Exactly solvable pieces for the spin-1/2 Heisenberg model on the maple-leaf lattice with centred hexagons, J = (1, 1, 2/3, 3/4)

Spins 1/2 sit on the infinite maple-leaf lattice with centred hexagons. Its 2D cell has seven sites (A1 to A6, B), and A5(0,−1) is A5 shifted by (0,−1) cells. Each cell's 21 bonds form four symmetry classes:
class 1, J₁ = 1: A1–A3, A1–A4, A2–A5(0,−1), A2–A6(0,−1), A3–A4, A5–A6 (making triangles)
class 2, J₂ = 1: A1–A2, A3–A6, A4–A5(1,0) (making dimers)
class 3, J₃ = 2/3: A1–A5(1,0), A1–A6(0,−1), A2–A3, A2–A4(−1,−1), A3–A5, A4–A6 (making hexagons)
class 4, J₄ = 3/4: A1–B(1,0), A2–B, A3–B, A4–B(1,1), A5–B, A6–B(1,1) (spokes, making six-arm stars)
H = Σ J Sᵢ·Sⱼ counts each bond once, with ħ = 1. Bound the ground-state energy per site, e.

Decimal bounds are rounded outwards (lower ones down, upper ones up). Gaps and percentages come from the printed numbers.

Let cₖ be the mean of ⟨S·S⟩ over class k. The classes have 6/7, 3/7, 6/7 and 6/7 bonds per site, so e = (6/7)c₁ + (3/7)c₂ + (4/7)c₃ + (9/14)c₄. An operator inequality on a small piece, averaged over its symmetry copies, constrains c₁, c₂, c₃ and c₄ in any state. Minimizing e under such constraints gives a lower bound. A piece's sites are numbered as listed, and a sum of spins shares its letter with its quantum number.

Single bonds allow −3/4 ≤ c₁, c₂, c₃, c₄ ≤ 1/4, so e ≥ −15/8, with the optimum c = (−3/4, −3/4, −3/4, −3/4).

Stars.
(a) On the four-arm star {A1, A2, A3, A4, B(1,0)}, K = S₂+S₃+S₄+S₅ and T = S₁+K give S₁·K = (1/2)T(T+1) − (1/2)K(K+1) − 3/8, with minimum −3/2 at (K, T) = (2, 3/2) (next −1 at (1, 1/2), then 0 at (0, 1/2)). Its bonds 1–3, 1–4 (class 1), 1–2 (class 2) and 1–5 (class 4) give 2c₁ + c₂ + c₄ ≥ −3/2, which the last optimum's −3 violates.
(b) On the six-arm star {B, A2, A3, A5, A1(−1,0), A4(−1,−1), A6(−1,−1)}, K = S₂+…+S₇ and T = S₁+K give S₁·K = (1/2)T(T+1) − (1/2)K(K+1) − 3/8, with minimum −2 at (K, T) = (3, 5/2) (next −3/2 at (2, 3/2), then −1 at (1, 1/2)). Its six bonds of class 4 give 6c₄ ≥ −2, which the last optimum's −9/2 violates.
(c) The six-arm star {A1, A2, A3, A4, A5(1,0), A6(0,−1), B(1,0)} has the levels of (b). Its bonds 1–3, 1–4 (class 1), 1–2 (class 2), 1–5, 1–6 (class 3) and 1–7 (class 4) give 2c₁ + c₂ + 2c₃ + c₄ ≥ −2, which the last optimum's −9/2 violates.
By (a), (b) and (c), e = (1/7)(2c₁ + c₂ + c₄) + (1/28)(6c₄) + (2/7)(2c₁ + c₂ + 2c₃ + c₄) ≥ −3/14 − 1/14 − 4/7 = −6/7, now at c = (−1/4, −2/3, −1/4, −1/3).

Simplices.
(d) On the triangle {A1, A6(0,−1), B(1,0)}, T = S₁+S₂+S₃ gives S₁·S₂ + S₁·S₃ + S₂·S₃ = (1/2)T(T+1) − 9/8, with minimum −3/4 at T = 1/2 (next 3/4 at 3/2). Its bonds 1–2 (class 3) and 1–3, 2–3 (class 4) give c₃ + 2c₄ ≥ −3/4, which the last optimum's −11/12 violates.
(e) The triangle {A1, A2, A3} has the levels of (d). Its bonds 1–3 (class 1), 1–2 (class 2) and 2–3 (class 3) give c₁ + c₂ + c₃ ≥ −3/4, which the last optimum's −7/6 violates.
(f) The triangle {A1, A3, A4} has the levels of (d). Its three bonds of class 1 give 3c₁ ≥ −3/4, which the last optimum's −3/4 just meets.
By (b), (d), (e) and (f), e = (5/84)(6c₄) + (1/7)(c₃ + 2c₄) + (3/7)(c₁ + c₂ + c₃) + (1/7)(3c₁) ≥ −5/42 − 3/28 − 9/28 − 3/28 = −55/84, now at c = (−1/4, −5/12, −1/12, −1/3).

Complete multipartite pieces gain nothing, as c = (−1/4, −5/12, −1/12, −1/3) still satisfies all 4 inequalities kept for these pieces, which aren't listed here.

Pieces with weighted inner bonds.
(g) On the 5-site piece {A1, B(1,0), A3, A2, A4}, K = S₄+S₅, L = S₃+K, M = S₂+L and T = S₁+M give 3S₁·M + S₃·K = (3/2)T(T+1) − (3/2)M(M+1) + (1/2)L(L+1) − (1/2)K(K+1) − 3/2, with minimum −4 at (K, L, M, T) = (1, 1/2, 1, 1/2) and (1, 3/2, 2, 3/2) (next −3 at (0, 1/2, 1, 1/2)). Its bonds 1–3, 1–5, 3–5 (class 1), 1–4 (class 2), 3–4 (class 3) and 1–2 (class 4), counted with their weights, give 7c₁ + 3c₂ + c₃ + 3c₄ ≥ −4, which the last optimum's −49/12 violates.
(h) On the three-triangle windmill {B, A2, A4(−1,−1), A3, A5, A1(−1,0), A6(−1,−1)}, K = S₂+S₃, L = S₄+S₅, M = S₆+S₇, N = K+L+M and T = S₁+N give 2S₁·N + S₆·S₇ + S₄·S₅ + S₂·S₃ = T(T+1) − N(N+1) + (1/2)M(M+1) + (1/2)L(L+1) + (1/2)K(K+1) − 3, with minimum −13/4 at (K, L, M, N, T) = (0, 0, 1, 1, 1/2), (0, 1, 1, 2, 3/2) and (1, 1, 1, 3, 5/2) (next −9/4), up to swapping like groups of sites. Its bonds 2–3, 4–5, 6–7 (class 3) and 1–2, 1–3, 1–4, 1–5, 1–6, 1–7 (class 4), counted with their weights, give 3c₃ + 12c₄ ≥ −13/4, which the last optimum's −17/4 violates.
(i) The three-triangle windmill {A1, A2, A6(0,−1), A3, A4, A5(1,0), B(1,0)} has the levels of (h). Its bonds 1–4, 1–5, 2–3, 4–5 (class 1), 1–2 (class 2), 1–3, 1–6 (class 3) and 1–7, 6–7 (class 4), counted with their weights, give 6c₁ + 2c₂ + 4c₃ + 3c₄ ≥ −13/4, which the last optimum's −11/3 violates.
By (e), (g), (h) and (i), e = (79/448)(c₁ + c₂ + c₃) + (17/448)(7c₁ + 3c₂ + c₃ + 3c₄) + (3/112)(3c₃ + 12c₄) + (31/448)(6c₁ + 2c₂ + 4c₃ + 3c₄) ≥ −237/1792 − 17/112 − 39/448 − 403/1792 = −267/448, now at c = (−15/64, −33/64, 0, −13/48).

Trial states give upper bounds.
Point the spins in a plane, with A1 at 0°, A2 at 135°, A3 at 240°, A4 at 120°, A5 at 135°, A6 at 15°, B at 15°, and turn them by 120° and 120° per cell along the two axes. Then c₁ = (1/4)cos 120°, c₂ = (1/4)cos 135°, c₃ = (1/4)cos 105° and c₄ = (1/8)cos 120° + (1/8)cos 135°, so e ≤ −0.3168.
Put A2, A4, A6 and B down and A1, A3 and A5 up, reversing with each step along the second axis. Then 4 of 6, 3 of 3, 2 of 6 and 5 of 6 bonds are antiparallel, so c = (−1/12, −1/4, 1/12, −1/6) and e ≤ −5/21 < −0.2380.
On each antiparallel bond, with i up and j down, now apply exp(−2iθ SˣᵢSʸⱼ), and write s = sin θ, u = cos θ. These gates commute, and a partner of spin S shortens a site's mean spin by u^(2S). Summing 2S over a site's partners gives m = 3 (A1, A5), 4 (A2, A3, A6) and 5 (A4, B). With g = uᵐ⁻¹, a gated bond's ⟨S·S⟩ is multiplied by gᵢgⱼ + s(gᵢ + gⱼ), and any other's by u^(2S) for each partner that its ends don't share:
  c₁ = (1/12)u³ − (1/24)u⁵ − (1/12)u⁶ − (1/24)u⁷ − (1/12)su² − (1/6)su³ − (1/12)su⁴
  c₂ = −(1/12)u⁵ − (1/6)u⁶ − (1/6)su² − (1/4)su³ − (1/12)su⁴
  c₃ = (1/24)u² + (1/12)u³ + (1/24)u⁵ − (1/24)u⁶ − (1/24)u⁷ − (1/8)su³ − (1/24)su⁴
  c₄ = (1/24)u⁵ − (1/12)u⁶ − (1/12)u⁷ − (1/24)u⁸ − (1/12)su² − (1/12)su³ − (1/4)su⁴
At s = 0.31, c ≈ (−0.14041, −0.32223, 0.03776, −0.22437) and e ≤ −0.3811.
Or isolate the bonds {A1, A2}, {A3, A4}, {A6, A2(0,1)}, {A1(0,1), A4(0,1)} and {A3(0,1), A6(0,1)} and the bonds {A5, B} and {A5(0,1), B(0,1)}, repeated by (1,2) and (1,0). Rotation-averaged ground states make all other bonds vanish. So e ≤ (−5 × 3/4 − 2 × 9/16)/14 = −39/112 < −0.3482.

Each row keeps the pieces above it, except in the last column. Gaps run from the exact fractions above to the −0.3811 of the gated state, relative to its magnitude.
pieces added | inequalities kept for these pieces (the strongest for each left side) | e ≥ | gap | e ≥ from these and single bonds
single bonds | 8 | −1.8750 | 392% | −1.8750
stars | 29 | −0.8572 | 125% | −0.8572
simplices | 3 | −0.6548 | 72% | −0.7143
complete multipartite pieces | 4 | −0.6548 | 72% | −1.2500
pieces with weighted inner bonds | 162 | −0.5960 | 56% | −0.5960
The last column also rests on:
  2c₁ + 2c₃ ≥ −2, from equal weights on the square {A1, A2, A3, A6(0,−1)} (opposite corners first)
  2c₁ + c₂ + c₃ ≥ −2, from equal weights on the square {A1, A3, A2, A4} (opposite corners first)
  c₁ + c₂ + 2c₄ ≥ −2, from equal weights on the square {A1, B, A2, A3} (opposite corners first)
  2c₃ + 2c₄ ≥ −2, from equal weights on the square {A1, A3(1,0), A5(1,0), B(1,0)} (opposite corners first)
  2c₁ + 2c₂ + 2c₃ ≥ −3/2, from weights 2 (3–4) and 1 (1–3, 1–4, 2–3, 2–4) on the braced square {A3, A6(0,−1), A1, A2}
  for simplices, e = (5/28)(−c₃) + (9/28)(c₃ + 2c₄) + (3/7)(c₁ + c₂ + c₃) + (1/7)(3c₁) ≥ −5/112 − 27/112 − 9/28 − 3/28 = −5/7
  for complete multipartite pieces, e = (1/8)(2c₁ + 2c₃) + (5/28)(2c₁ + c₂ + c₃) + (1/4)(c₁ + c₂ + 2c₄) + (1/14)(2c₃ + 2c₄) ≥ −1/4 − 5/14 − 1/2 − 1/7 = −5/4
  for pieces with weighted inner bonds, e = (79/896)(2c₁ + 2c₂ + 2c₃) + (17/448)(7c₁ + 3c₂ + c₃ + 3c₄) + (3/112)(3c₃ + 12c₄) + (31/448)(6c₁ + 2c₂ + 4c₃ + 3c₄) ≥ −237/1792 − 17/112 − 39/448 − 403/1792 = −267/448
Of the inequalities kept in all rows together, 184 aren't printed above, as no bound in the table needs them.

So −0.5960 ≤ e ≤ −0.3811. The gated state leaves slack 0.3251 in (e), 1.4151 in (g), 0.6708 in (h) and 1.2410 in (i). Multiplied by 79/448, 17/448, 3/112 and 31/448, that is 27%, 25%, 8% and 40% of the gap of 0.2149. With e ≤ −0.3811, single bonds and the lettered inequalities force c₁ ≥ −0.250; −0.334 ≤ c₄ ≤ 0.236.

Varying J₂ alone also uses:
  5c₁ + 4c₃ ≥ −11/4, from weights 2 (1–2, 1–3, 1–4, 1–5) and 1 (4–5) on the 5-site piece {A1, A5(1,0), A6(0,−1), A3, A4}
  5c₁ + 2c₂ + 2c₄ ≥ −11/4, from weights 2 (1–2, 1–3, 1–4, 1–5) and 1 (4–5) on the 5-site piece {A1, A2, B(1,0), A3, A4}
  5c₁ + 2c₃ + 3c₄ ≥ −5/2, from weights 2 (1–2, 1–3, 1–4, 1–5) and 1 (2–3, 4–5) on the bow tie {A1, A3, A4, A5(1,0), B(1,0)}
  3c₁ + 4c₂ + 3c₃ + 4c₄ ≥ −4, from weights 3 (1–2, 1–3, 1–4, 1–5) and 1 (3–4, 3–5) on the 5-site piece {A1, A2, A5(1,0), A4, B(1,0)}
The bound is then a broken line:
J₂ | optimal c | e ≥
0 to 11/21 | (−53/220, 29/220, −17/44, −23/132) | −151/280 + (87/1540)J₂
11/21 to 23/39 | (−1/4, 1/10, −7/20, −11/60) | −149/280 + (3/70)J₂
23/39 to 157/231 | (−1/4, −43/90, 1/180, −49/180) | −139/360 − (43/210)J₂
157/231 to 176/255 | (−67/276, −137/276, 1/276, −25/92) | −1471/3864 − (137/644)J₂
176/255 to 112/81 | (−15/64, −33/64, 0, −13/48) | −3/8 − (99/448)J₂
112/81 to 63/44 | (−19/84, −15/28, 1/84, −23/84) | −61/168 − (45/196)J₂
63/44 to 229/120 | (−13/68, −125/204, 11/204, −29/102) | −451/1428 − (125/476)J₂
229/120 to 2 | (−3/20, −3/4, 3/20, −1/4) | −57/280 − (9/28)J₂